A wire network of eight cells at flux 1/12 per square

· 1 2 ·
· 3 4 ·
5 6 7 8

Equal digits mark the unit squares of one cell, and thin wires follow the cells' outlines. With f = 1/12 flux quanta per square, bound the lowest eigenvalue λ of (−i d/ds − a)², where a is the vector potential along a wire and junctions are Kirchhoff. In a superconductor, λ sets the Little–Parks shift of Tc.

Bounds are rounded outwards (lower ones down, upper ones up). Percentages come from the printed bounds.

From the picture's lower left corner, the junctions are at A(2, 3), B(1, 2), C(2, 2), D(3, 2), E(1, 1), F(2, 1), G(3, 1), H(1, 0), I(2, 0), J(3, 0). A ring of length P whose flux is δ from an integer costs at least (2πδ/P)². Share out each wire's kinetic energy among rings:

cells enclosed | wires | P | flux | level | share | share×level ≥
1 | AB AC BC | 4 | 1/12 | π²/576 | 1/10 | 0.0017
2 | AC AD CD | 4 | 1/12 | π²/576 | 3/10 | 0.0051
3 | BC BE CF EF | 4 | 1/12 | π²/576 | 1/5 | 0.0034
4 | CD CF DG FG | 4 | 1/12 | π²/576 | 1/10 | 0.0017
5 | EH EH′ | 4 | 1/12 | π²/576 | 1/2 | 0.0085
6 | EF EH FI HI | 4 | 1/12 | π²/576 | 1/10 | 0.0017
8 | GJ GJ′ | 4 | 1/12 | π²/576 | 1/2 | 0.0085
1, 2 | AB AD BC CD | 6 | 1/6 | π²/324 | 1/5 | 0.0060
1, 3 | AB AC BE CF EF | 6 | 1/6 | π²/324 | 1/10 | 0.0030
3, 4 | BC BE CD DG EF FG | 6 | 1/6 | π²/324 | 1/5 | 0.0060
1, 3, 6 | AB AC BE CF EH FI HI | 8 | 1/4 | π²/256 | 1/5 | 0.0077
2, 4, 7 | AC AD CF DG FI GJ IJ | 8 | 1/4 | π²/256 | 1/5 | 0.0077
1, 2, 4, 7 | AB AD BC CF DG FI GJ IJ | 10 | 1/3 | π²/225 | 1/5 | 0.0087
5, 6, 7, 8 | EF EH′ FG GJ′ HI IJ | 10 | 1/3 | π²/225 | 2/5 | 0.0175
1, 2, 3, 4, 6 | AB AD BE DG EH FG FI HI | 10 | 5/12 | π²/144 | 1/10 | 0.0068
1, 3, 4, 6, 7 | AB AC BE CD DG EH GJ HI IJ | 10 | 5/12 | π²/144 | 1/10 | 0.0068
3, 4, 5, 6, 7, 8 | BC BE CD DG EH′ GJ′ HI IJ | 12 | 1/2 | π²/144 | 1/10 | 0.0068

No wire's shares may exceed 1 in all, and each wire collects share×level from every ring through it. The phase θ is for later.

wire | cells beside it | ℓ | θ = 2πf∫x dy | share used | cost per probability
AB | 1 | 2 | −π/6 | 1 | 0.0017 + 0.0060 + 0.0030 + 0.0077 + 0.0087 + 0.0068 + 0.0068 = 0.0407
AC | 1, 2 | 1 | −π/3 | 1 | 0.0017 + 0.0051 + 0.0030 + 0.0077 + 0.0077 + 0.0068 = 0.0320
AD | 2 | 2 | −π/2 | 1 | 0.0051 + 0.0060 + 0.0077 + 0.0087 + 0.0068 = 0.0343
BC | 1, 3 | 1 | 0 | 1 | 0.0017 + 0.0034 + 0.0060 + 0.0060 + 0.0087 + 0.0068 = 0.0326
BE | 3 | 1 | −π/6 | 1 | 0.0034 + 0.0030 + 0.0060 + 0.0077 + 0.0068 + 0.0068 + 0.0068 = 0.0405
CD | 2, 4 | 1 | 0 | 1 | 0.0051 + 0.0017 + 0.0060 + 0.0060 + 0.0068 + 0.0068 = 0.0324
CF | 3, 4 | 1 | −π/3 | 1 | 0.0034 + 0.0017 + 0.0030 + 0.0077 + 0.0077 + 0.0087 = 0.0322
DG | 4 | 1 | −π/2 | 1 | 0.0017 + 0.0060 + 0.0077 + 0.0087 + 0.0068 + 0.0068 + 0.0068 = 0.0445
EF | 3, 6 | 1 | 0 | 1 | 0.0034 + 0.0017 + 0.0030 + 0.0060 + 0.0175 = 0.0316
EH | 5, 6 | 1 | −π/6 | 1 | 0.0085 + 0.0017 + 0.0077 + 0.0068 + 0.0068 = 0.0315
EH′ | 5 | 3 | 0 | 1 | 0.0085 + 0.0175 + 0.0068 = 0.0328
FG | 4, 7 | 1 | 0 | 4/5 | 0.0017 + 0.0060 + 0.0175 + 0.0068 = 0.0320
FI | 6, 7 | 1 | −π/3 | 4/5 | 0.0017 + 0.0077 + 0.0077 + 0.0087 + 0.0068 = 0.0326
GJ | 7, 8 | 1 | −π/2 | 1 | 0.0085 + 0.0077 + 0.0087 + 0.0068 = 0.0317
GJ′ | 8 | 3 | −2π/3 | 1 | 0.0085 + 0.0175 + 0.0068 = 0.0328
HI | 6 | 1 | 0 | 1 | 0.0017 + 0.0077 + 0.0175 + 0.0068 + 0.0068 + 0.0068 = 0.0473
IJ | 7 | 1 | 0 | 1 | 0.0077 + 0.0087 + 0.0175 + 0.0068 + 0.0068 = 0.0475

The cheapest wire bounds the whole, so λ ≥ 0.0315, set by EH. From above, London's trial state has constant modulus. If its phase winds (0, 0, 0, 0, 0, 0, 0, 0) times around the cells, its loop currents 2πj obey Kirchhoff's equations, with lengths as resistances and winding − flux as the source:

4j₁ − j₂ − j₃ = −1/12
−j₁ + 4j₂ − j₄ = −1/12
−j₁ + 4j₃ − j₄ − j₆ = −1/12
−j₂ − j₃ + 4j₄ − j₇ = −1/12
4j₅ − j₆ = −1/12
−j₃ − j₅ + 4j₆ − j₇ = −1/12
−j₄ − j₆ + 4j₇ − j₈ = −1/12
−j₇ + 4j₈ = −1/12

Thus j = (−45, −45, −59, −59, −33, −56, −56, −33)/912, and Σj×(right side) = 193/5472. Times 4π², over the total length 23, this gives λ ≤ 0.06055. The windings (0, 1, 0, 0, 0, 0, 0, 0) give the next-lowest value, 0.3978.

Solving on each wire gives an exact count. The levels below k² number Σ⌊kℓ/π⌋ plus the negative pivots of the Hermitian matrix with diagonal Σ cot kℓ and off-diagonals −Σexp(iθ)/sin kℓ.

Here every kℓ is below π, so only the pivots count.

k | pivots, A to J | count
0.2443 | 7.77, 9.32, 11.0, 6.66, 10.6, 11.4, 8.00, 5.38, 5.25, 0.0044 | 0
0.2444 | 7.77, 9.32, 11.0, 6.66, 10.6, 11.4, 8.00, 5.38, 5.24, −0.00028 | 1

The count gives 0.059682 ≤ λ ≤ 0.059732. The rings reach 53% of that upper bound, and London's exceeds it by 1.4%.

The three methods at this and other fields:

flux f | rings' bound, best shares | λ | London's bound | windings
1/20 | 0.0119 | 0.0216 to 0.0217 | 0.0218 | (0, 0, 0, 0, 0, 0, 0, 0)
1/12 | 0.0332 | 0.059682 to 0.059732 | 0.0606 | (0, 0, 0, 0, 0, 0, 0, 0)
1/10 | 0.0478 | 0.0854 to 0.0855 | 0.0872 | (0, 0, 0, 0, 0, 0, 0, 0)
1/5 | 0.121 | 0.255 to 0.256 | 0.349 | (0, 0, 0, 0, 0, 0, 0, 0)
3/10 | 0.149 | 0.370 to 0.371 | 0.529 | (0, 0, 0, 1, 0, 1, 0, 0)
2/5 | 0.201 | 0.468 to 0.469 | 0.593 | (0, 1, 1, 0, 0, 0, 1, 0)
1/2 | 0.308 | 0.476 to 0.477 | 0.565 | (0, 1, 1, 0, 1, 0, 1, 0)